Limits on short-range order in an alloy on the fcc lattice

The infinite fcc lattice consists of the integer points (x, y, z) with x + y + z even, with metric R² = x² + y² + z². A fraction θ of the sites hold solute atoms (n = 1), and the rest host atoms (n = 0). Each symmetry class of pairs has a mean P = ⟨nᵢnⱼ⟩ and a Warren–Cowley parameter α = (P − θ²)/(θ − θ²).

class | R² | example | pairs per site
1 | 2 | (0,0,0) to (1,1,0) | 6
3 | 6 | (0,0,0) to (2,1,1) | 12
4 | 8 | (0,0,0) to (2,2,0) | 6
5 | 10 | (0,0,0) to (3,1,0) | 12

Bound α₅ from both sides, over all arrangements with (θ, α₁, α₃, α₄) = (1/3, −0.25, −0.05, 0.6), (1/2, 0.6, 0.7, 0.75), (1/2, 0.75, 0.7, 0.75), (1/3, 0.4, −0.1, 0) or (1/6, 0.1, 0.15, 0.35).

An inequality that holds in every state of a small cluster can be averaged over all the cluster's symmetry images. That makes it a linear constraint on the moments (θ, P₁, P₃, P₄, P₅) in any configuration, periodic or not. Below, a, b, c, … are the values on a cluster's sites, in order, and brackets give the classes of their pairs. Coexisting domains of periodic structures attain any weighted mean of their moments.

For (1/3, −0.25, −0.05, 0.6), P = (1 + 2α)/9.
On the regular tetrahedron a (0,0,0), b (1,1,0), c (1,0,1), d (0,1,1) [all pairs in class 1], the integer N = a+b+c+d has ⟨N⟩ = 4θ and ⟨N²⟩ = 4θ + 12P₁, so (N−1)(N−2) ≥ 0 gives L₁ = 1 − 4θ + 6P₁ ≥ 0.
P₁ = (4θ + L₁ − 1)/6 ≥ 1/18, so α₁ ≥ −1/4. Let I be solute atoms only where 2x + z ≡ 0 mod 4 (4-site cell, D0₂₂ order), with moments (1/4, 0, 1/12, 1/12, 0). Let II be solute atoms only where y ≡ 0 mod 2 (2-site cell, L1₀ order), with moments (1/2, 1/6, 1/6, 1/2, 1/6). The mixture (2/3) I + (1/3) II attains it.
On (0,0,0), (1,1,0) [in class 1], L₂ = ⟨a(1−b)⟩ = θ − P₁ ≥ 0.
P₁ = θ − L₂ ≤ 1/3, so α₁ ≤ 1. Let III be the pure host, with moments (0, 0, 0, 0, 0). Let IV be the pure solute, with moments (1, 1, 1, 1, 1). The mixture (2/3) III + (1/3) IV attains it.

Now fix α₁ = −0.25, so that P₁ = 1/18.
On the tetrahedron a (0,−1,−1), b (2,0,0), c (1,1,0), d (1,0,1) [bc, bd, cd in class 1; ab, ac, ad in 3], N = a+b+c+d has ⟨N⟩ = 4θ and ⟨N²⟩ = 4θ + 6P₁ + 6P₃, so (N−1)(N−2) ≥ 0 gives L₃ = 1 − 4θ + 3P₁ + 3P₃ ≥ 0.
P₃ = (4θ + L₃ − 1 − 3P₁)/3 ≥ 1/18, so α₃ ≥ −1/4. Let V be solute atoms only at (0,0,0), with periods (2,0,0), (0,2,0), (0,0,2) (4-site cell, L1₂ order), with moments (1/4, 0, 0, 1/4, 0). The mixture (2/3) V + (1/3) II attains it.
On the sites of L₃, N = b+c+d−a has ⟨N⟩ = 2θ and ⟨N²⟩ = 4θ + 6P₁ − 6P₃, so N(N−1) ≥ 0 gives L₄ = θ + 3P₁ − 3P₃ ≥ 0.
P₃ = (θ + 3P₁ − L₄)/3 ≤ 1/6, so α₃ ≤ 1/4. Let VI be solute atoms only where 2x + z ≡ 0, 1 mod 4 (4-site cell, chalcopyrite-like order), with moments (1/2, 1/6, 1/3, 1/6, 1/6). The mixture (2/3) I + (1/3) VI attains it.

Now fix α₃ = −0.05, so that P₁ = 1/18 and P₃ = 1/10.
On the centred hexagon a (0,1,−1), b (1,2,−1), c (0,0,0), d (1,1,0), e (2,2,0), f (1,0,1), g (2,1,1) [ab, ac, ad, bd, be, cd, cf, de, df, dg, eg, fg in 1; ae, af, bc, bg, cg, ef in 3; ag, bf, ce in 4], N = a+b+c+2d+e+f+g has ⟨N⟩ = 8θ and ⟨N²⟩ = 10θ + 36P₁ + 12P₃ + 6P₄, so (N−2)(N−3) ≥ 0 gives L₅ = 1 − 5θ + 6P₁ + 2P₃ + P₄ ≥ 0.
P₄ = 5θ + L₅ − 1 − 6P₁ − 2P₃ ≥ 2/15, so α₄ ≥ 1/10. Let VII be solute atoms only where 3x + z ≡ 0, 2 mod 6 (6-site cell, space group Cmmm), with moments (1/3, 1/18, 1/18, 2/9, 1/12). Let VIII be solute atoms only where 3x + z ≡ 0, 1 mod 6 (6-site cell, space group Cmcm), with moments (1/3, 1/18, 1/9, 1/9, 1/12). The mixture (1/5) VII + (4/5) VIII attains it.
On a (2,1,−1), b (0,0,0), c (2,2,0), d (1,0,1), e (0,1,1) [ac, bd, be, de in 1; ab, ad, cd, ce in 3; ae, bc in 4], N = b+d+e−a−c has ⟨N⟩ = θ and ⟨N²⟩ = 5θ + 8P₁ − 8P₃ − 4P₄, so N(N−1) ≥ 0 gives L₆ = θ + 2P₁ − 2P₃ − P₄ ≥ 0.
P₄ = θ + 2P₁ − 2P₃ − L₆ ≤ 11/45, so α₄ ≤ 3/5. The mixture (2/3) V + (1/15) II + (4/15) VI attains it.

Now fix α₄ = 0.6, so that P₁ = 1/18, P₃ = 1/10 and P₄ = 11/45.
On the tetrahedron a (0,0,0), b (3,1,0), c (3,0,1), d (0,1,1) [ad, bc in 1; ab, ac, bd, cd in 5], N = a+b+c+d has ⟨N⟩ = 4θ and ⟨N²⟩ = 4θ + 4P₁ + 8P₅, so (N−1)(N−2) ≥ 0 gives L₇ = 1 − 4θ + 2P₁ + 4P₅ ≥ 0.
P₅ = (4θ + L₇ − 1 − 2P₁)/4 ≥ 1/18, so α₅ ≥ −1/4. The mixture (2/3) V + (1/15) II + (4/15) VI attains it.
On a (0,1,−1), b (2,1,−1), c (0,0,0), d (2,0,0), e (−1,1,0), f (0,2,0), g (2,2,0), k (0,1,1), l (2,1,1) [ac, ae, af, bd, bg, ce, ck, dl, ef, ek, fk, gl in 1; ab, ak, bl, cd, cf, dg, fg, kl in a further class 2, with R² = 4; ad, ag, bc, bf, cl, dk, fl, gk in 3; al, bk, cg, df in 4; be, de, eg, el in 5], N = a−b+c−d+e+f−g+k−l has ⟨N⟩ = θ and ⟨N²⟩ = 9θ + 24P₁ − 16P₃ − 8P₄ − 8P₅, so N(N−1) ≥ 0 gives L₈ = θ + 3P₁ − 2P₃ − P₄ − P₅ ≥ 0.
P₅ = θ + 3P₁ − 2P₃ − P₄ − L₈ ≤ 1/18, so α₅ ≤ −1/4. The mixture (2/3) V + (1/15) II + (4/15) VI attains it. That forces α₅ = −1/4.

For (1/2, 0.6, 0.7, 0.75), P = (1 + α)/4, so P₁ = 2/5, P₃ = 17/40 and P₄ = 7/16.
On a (1,−1,0), b (0,0,0), c (3,1,0), d (2,2,0), e (3,0,1), f (0,1,1), g (1,2,1), add these lines, whose means follow the arrows:
  a + d + g → 3θ
  bf + ce + dg − (ab + cd + fg) → 0, in class 1
  −(ae + af + bg + cg + de + df) → −6P₃
  −(ac + bd + eg) → −3P₄
  ad + ag + bc + be + cf + ef → 6P₅
Over 2⁷ states the least sum is 0, so L₉ = θ − 2P₃ − P₄ + 2P₅ ≥ 0.
P₅ = (2P₃ + P₄ + L₉ − θ)/2 ≥ 63/160, so α₅ ≥ 23/40. Let IX be solute atoms only where x + y − z ≡ 0, 2 mod 8 (4-site cell, space group R-3m), with moments (1/2, 3/8, 1/4, 1/4, 1/8). The mixture (9/32) III + (13/80) V + (27/160) VI + (1/40) IX + (29/80) IV attains it.
P₅ = θ + 3P₁ − 2P₃ − P₄ − L₈ ≤ 33/80, so α₅ ≤ 13/20. Let X be solute atoms only where 3x + 2y − z ≡ 0, 1, 2, 3 mod 8 (8-site cell, space group C2/c), with moments (1/2, 5/24, 7/24, 1/4, 7/24). The mixture (47/160) III + (1/8) V + (3/40) VI + (3/20) X + (57/160) IV attains it. These bounds on α₅ span 3.8% of a lone pair's range, −1 to 1. They rule out α₅ = 0.

For (1/2, 0.75, 0.7, 0.75), P = (1 + α)/4, so P₁ = 7/16, P₃ = 17/40 and P₄ = 7/16.
P₅ = (2P₃ + P₄ + L₉ − θ)/2 ≥ 63/160, so α₅ ≥ 23/40. The mixture (51/160) III + (7/80) V + (9/160) VI + (7/40) IX + (29/80) IV attains it.
On (0,0,0), (3,1,0), (0,1,1) [ac in 1; ab, bc in 5], (a−b+c)(a−b+c−1) ≥ 0 gives L₁₀ = θ + P₁ − 2P₅ ≥ 0.
P₅ = (θ + P₁ − L₁₀)/2 ≤ 15/32, so α₅ ≤ 7/8. Let XI be solute atoms only where 3y + 4z ≡ 0, 1, 3, 10 mod 12 (12-site cell, space group Cmce), with moments (1/3, 1/12, 1/9, 1/18, 11/72). Let XII be solute atoms only where z ≡ 0 mod 3 (3-site cell, space group I4/mmm), with moments (1/3, 1/9, 0, 1/9, 2/9). The mixture (293/880) III + (27/440) XI + (279/1760) XII + (9/220) X + (13/32) IV only reaches 749/880. These bounds on α₅ span 15% of a lone pair's range, −1 to 1. They rule out α₅ = 0.

For (1/3, 0.4, −0.1, 0), P = (1 + 2α)/9, so P₁ = 1/5, P₃ = 4/45 and P₄ = 1/9.
On a cluster of 18 sites, optimized weights (not listed), checked on all 2¹⁸ states, give L₁₁ = 16θ − 38P₁ + 34P₃ − 9P₄ + 2P₅ ≥ 0.
P₅ = (38P₁ + 9P₄ + L₁₁ − 16θ − 34P₃)/2 ≥ 11/90, so α₅ ≥ 1/20. Let XIII be solute atoms only at (0,0,0), (−1,1,0), (2,2,0), (−1,0,1), (2,0,2), (1,0,3), with periods (3,3,0), (3,0,3), (0,3,3) (27-site cell, space group Fm-3m), with moments (2/9, 2/27, 0, 2/27, 1/27). Let XIV be solute atoms only where z ≡ 0, 1 mod 5 (5-site cell, space group I4/mmm), with moments (2/5, 4/15, 2/15, 2/15, 1/5). The mixture (1/30) III + (3/10) XIII + (2/3) XIV only reaches 3/20.
On (0,0,0), (3,1,0), (1,3,0) [bc in 4; ab, ac in 5], (b+c−a)(b+c−a−1) ≥ 0 gives L₁₂ = θ + P₄ − 2P₅ ≥ 0.
P₅ = (θ + P₄ − L₁₂)/2 ≤ 2/9, so α₅ ≤ 1/2. Let XV be solute atoms only where z ≡ 0, 1 mod 4 (4-site cell, space group P4/nmm), with moments (1/2, 1/3, 1/6, 1/6, 1/3). The mixture (4/15) III + (1/5) XII + (8/15) XV attains it. These bounds on α₅ span 30% of a lone pair's range, −1/2 to 1. They rule out α₅ = 0.

For (1/6, 0.1, 0.15, 0.35), P = (1 + 5α)/36, so P₁ = 1/24, P₃ = 7/144 and P₄ = 11/144.
P₅ = (2P₃ + P₄ + L₉ − θ)/2 ≥ 1/288, so α₅ ≥ −7/40. Let XVI be solute atoms only where x + y − z ≡ 0 mod 3 (3-site cell, space group P-3m1), with moments (1/3, 1/6, 1/12, 1/6, 0). The mixture (61/144) III + (7/144) V + (5/16) I + (3/16) XVI + (1/36) IX attains it.
On a cluster of 18 sites, optimized weights (not listed), checked on all 2¹⁸ states, give L₁₃ = 3θ + 7P₁ − 2P₃ − 3P₄ − 5P₅ ≥ 0.
P₅ = (3θ + 7P₁ − 2P₃ − 3P₄ − L₁₃)/5 ≤ 67/720, so α₅ ≤ 47/100. Let XVII be solute atoms only where 3x + 9y − z ≡ 0, 6 mod 24 (12-site cell, space group P-1), with moments (1/6, 1/72, 0, 1/36, 5/72). Let XVIII be solute atoms only at (0,0,0), (2,0,0), (0,4,0), (2,4,0), (1,2,1), (0,2,2), (2,2,2), with periods (3,0,−1), (1,0,3), (2,5,1) (25-site cell, space group C2/m), with moments (7/25, 7/150, 11/150, 17/150, 11/100). Let XIX be solute atoms only at (0,0,−2), (2,0,−2), (0,2,−2), (0,0,0), (2,0,0), (1,1,0), (0,2,0), (2,1,1), (1,2,1), (1,0,3), (0,1,3), (2,1,3), (1,2,3), (1,0,5), (0,1,5), (0,0,6), with periods (2,2,0), (−1,3,0), (1,1,8) (32-site cell, space group Fmmm), with moments (1/2, 7/32, 1/6, 5/16, 31/96). The mixture (739/1560) III + (73/1820) XVII + (275/728) XVIII + (31/1365) X + (3/35) XIX only reaches 1333/3640. These bounds on α₅ span 54% of a lone pair's range, −1/5 to 1.

The searches whose results were kept took 5 s.